Four charged spinless bosons on a sphere

Four charged spinless bosons move on a continuous sphere of radius R = 3 bohr. In units of R and ħ²/mR², and with angular momenta l, H = Σ½lᵢ² + ΣV over six pairs, with V = 3/r along the chord r. E is the lowest level of symmetry F°.

Bounds are rounded outwards (lower ones down, upper ones up); a tiny safety margin can shift even round values. Gaps come from the printed numbers.

Shells l = 0, 1, 2, 3, … have energies 0, 1, 3, 6, … This symmetry first occurs in the configuration sp³, and has 1, 1, 3, 2, 2, 1, 3, … multiplets at kinetic energies 3, 4, 6, 7, 8, 9, 10, … So r ≤ 2 gives E ≥ 3 + 6 × 1.5 = 12.

In Legendre polynomials 1/r = ΣPₖ and r = 4/3 − (4/5)P₁ − (4/21)P₂ − … By exchange symmetry and angular momentum J, that state and the first of some other symmetries have these numbers of pairs.
pair | J | ⟨1/r⟩ = ⟨P₀⟩ + ⟨P₁⟩ + … | ⟨r⟩ | F° | Dᵉ | P° | Sᵉ
s², symmetric | 0 | 1 | 4/3 | 0 | 1 | 3 | 6
sp, symmetric | 1 | 1 + 1/3 = 4/3 | 16/15 | 3 | 4 | 3 | 0
p², symmetric | 2 | 1 + 0 + 1/25 = 26/25 | 232/175 | 3 | 1 | 0 | 0
For F°, first order is 3 + 3 × (4.0000 + 3.1200), so E ≤ 24.361. Bazley's V ≥ Π(ΠV⁻¹Π)⁻¹Π, with Π projecting on this configuration, puts 1/⟨r⟩ for ⟨1/r⟩, giving 3 + 3 × (2.8125 + 2.2629) ≈ 18.226, but the untouched levels start at 4, so only that much is proved.

Projecting V + c on all products under a kinetic cut leaves the others above cut − 6c. For example 1/(V + 2.6) ≈ 0.198 − 0.0674P₁ − 0.0343P₂ − 0.0205P₃ − … Against Rayleigh–Ritz there, relative to the Coulomb shift 15.0:
cut | multiplets | c | lower | upper | gap | time
6 | 2 | 0 | 6.000 | 21.527 | 104% | 6 ms
10 | 10 | 0 | 10.000 | 18.681 | 58% | 20 ms
13 | 23 | 0 | 13.000 | 18.143 | 34% | 40 ms
18 | 52 | 0 | 17.891 | 18.069 | 1.2% | 0.14 s
25 | 118 | 1.1 | 17.929 | 18.030 | 0.67% | 0.39 s
34 | 248 | 2.6 | 17.948 | 18.017 | 0.46% | 2.7 s
At the last cut c = 0 would give 17.937. Altogether 17.948 ≤ E ≤ 18.017. In the trial state's main configurations, the projected (and trial) state has weight 0.332 (0.312) in sp³, 0.272 (0.263) in s²pd, 0.187 (0.195) in p³d, 0.085 (0.088) in s³f and 0.064 (0.068) in spd², and its pairs average P₁ ≈ −0.191 (−0.195), P₂ ≈ −0.092 (−0.098) and P₃ ≈ 0.019 (0.019).

The same method encloses those other symmetries' lowest levels.
symmetry | first in | first order | lowest level | against E
Dᵉ | s²p² | 2 + 3 × (1.0000 + 5.3333 + 1.0400) ≈ 24.120 | [17.42, 17.56] | 0.388 to 0.597 below
P° | s³p | 1 + 3 × (3.0000 + 4.0000) ≈ 22.000 | [16.84, 17.00] | 0.948 to 1.177 below
Sᵉ | s⁴ | 0 + 3 × (6.0000) ≈ 18.000 | [14.383, 14.474] | 3.474 to 3.634 below